Bosons in a Landau level at ν = 6 with V₀ and V₂ repulsion: bounds in the thermodynamic limit

Bosons are restricted to a Landau level of the infinite plane, at filling ν = 6. Pairs of relative angular momentum m have the energies V₀ = 1 and V₂ = 0.25, and the others none. The magnetic length is 1. Bound e, the least energy per particle of a translation-invariant state.

Bounds are rounded outwards (lower ones down, upper ones up). Gaps come from the printed numbers.

Uncorrelated bosons have e₀ = 2ν Σ V_m = 15. A condensate with one vortex per cell has e = ν Σ_G u(G) over the reciprocal lattice, with u = Σ V_m L_m(G²) exp(−G²/2) = (5/4 − (1/2) G² + (1/8) G⁴) exp(−G²/2). Averaged over translations, these bound e from above. Each u is taken at the unrounded G, and r collects the further shells and the rounding.
Triangular, G ≈ 0, 2.69, 4.67, 5.39: 6·[1.25 + 6·0.112 + 6·0.000931 + 6·4.59×10⁻⁵ + r] ≤ 11.557, with r ≈ −0.0018.
Square, G ≈ 0, 2.51, 3.54, 5.01: 6·[1.25 + 4·0.132 + 4·0.0275 + 4·0.000236 + r] ≤ 11.322, with r ≈ −0.002.
Rectangular of aspect 2 (the best of 32 further shapes), G ≈ 0, 1.77, 3.54, 3.96: 6·[1.25 + 2·0.190 + 4·0.0275 + 4·0.00941 + r] ≤ 10.669, with r ≈ 0.0005.

The pair projector on m has the Fourier transform 4π L_m(q²) exp(−q²/2), with Laguerre's L_m. A positive-definite interaction costs at least its Hartree energy less its self-energy, which for that projector is ν − (−1)^m per particle. Pairs with odd m don't occur, so their energies can be changed freely, and the others can be lowered. So use any pair energies w_m with w_m ≤ V_m for even m and P(x) = Σ w_m L_m(x) ≥ 0 for x = q² ≥ 0. Then e ≥ 5 Σ_even w_m + 7 Σ_odd w_m.
With w₀, …, w₃ = 1, 0.41, 0.25, 0, Σ w_m L_m(x) = 1.66 − 0.91 x + 0.25 x²/2!. An exact root count shows P ≥ 0, with a local minimum of 0.0038 at q ≈ 1.91. So e ≥ 5·1.25 + 7·0.41 ≥ 9.120.
With w₀, …, w₅ = 1, 0.458, 0.25, 0.069, 0, −0.01, Σ w_m L_m(x) = 1.767 − 1.115 x + 0.357 x²/2! + 0.031 x³/3! − 0.05 x⁴/4! + 0.01 x⁵/5!. An exact root count shows P ≥ 0, with local minima of 0.0019 at q ≈ 1.84 and 0.10 at q ≈ 3.72. So e ≥ 5·1.25 + 7·0.517 ≥ 9.869.

The table gives the best such bound, with w_m to six places, as more m are used, so its rows are separate certificates that can beat the more coarsely rounded working above. It also describes the dual optimum (uncertified): the rings where P = 0, which carry all its structure factor, and its pairs per particle in each channel, which would be 12 without correlations.
m ≤ | e ≥ | gap | first rings, q | pairs, m = 0, 2, … | time
1 | 5.000 | 131% | – | 5.00 | 0.2 s
3 | 9.130 | 36% | 1.91 | 7.64, 5.95 | 0.5 s
5 | 9.879 | 18% | 1.84, 3.75 | 7.70, 8.73, 25.6 | 0.3 s
7 | 9.904 | 18% | 1.81, 3.70 | 7.81, 8.38, 24.9, 0 | 0.2 s
9 | 9.904 | 18% | 1.81, 3.70 | 7.82, 8.36, 24.9, 0 | 0.3 s
13 | 9.906 | 18% | 1.82, 3.68, 4.79 | 7.75, 8.64, 24.7, 0 | 0.5 s
21 | 9.909 | 18% | 1.83, 3.66, 4.46 | 7.71, 8.79, 24.6, 0 | 0.7 s
33 | 9.909 | 18% | 1.83, 3.66, 4.44 | 7.71, 8.80, 24.6, 0 | 1 s
So 9.909 ≤ e ≤ 10.669, with the lower bound from the row m ≤ 21, whose own certificate isn't printed. Gaps are shares of e₀ − 10.669 = 4.331, and include the trial state's error.

Other fillings, with m ≤ 21:
ν | e ≥ | e ≤ | best state tried
2/3 | 0.470 | 1.186 | rectangular of aspect 2
3/2 | 1.942 | 2.668 | rectangular of aspect 2
3 | 4.596 | 5.335 | rectangular of aspect 2
20 | 34.715 | 35.563 | rectangular of aspect 2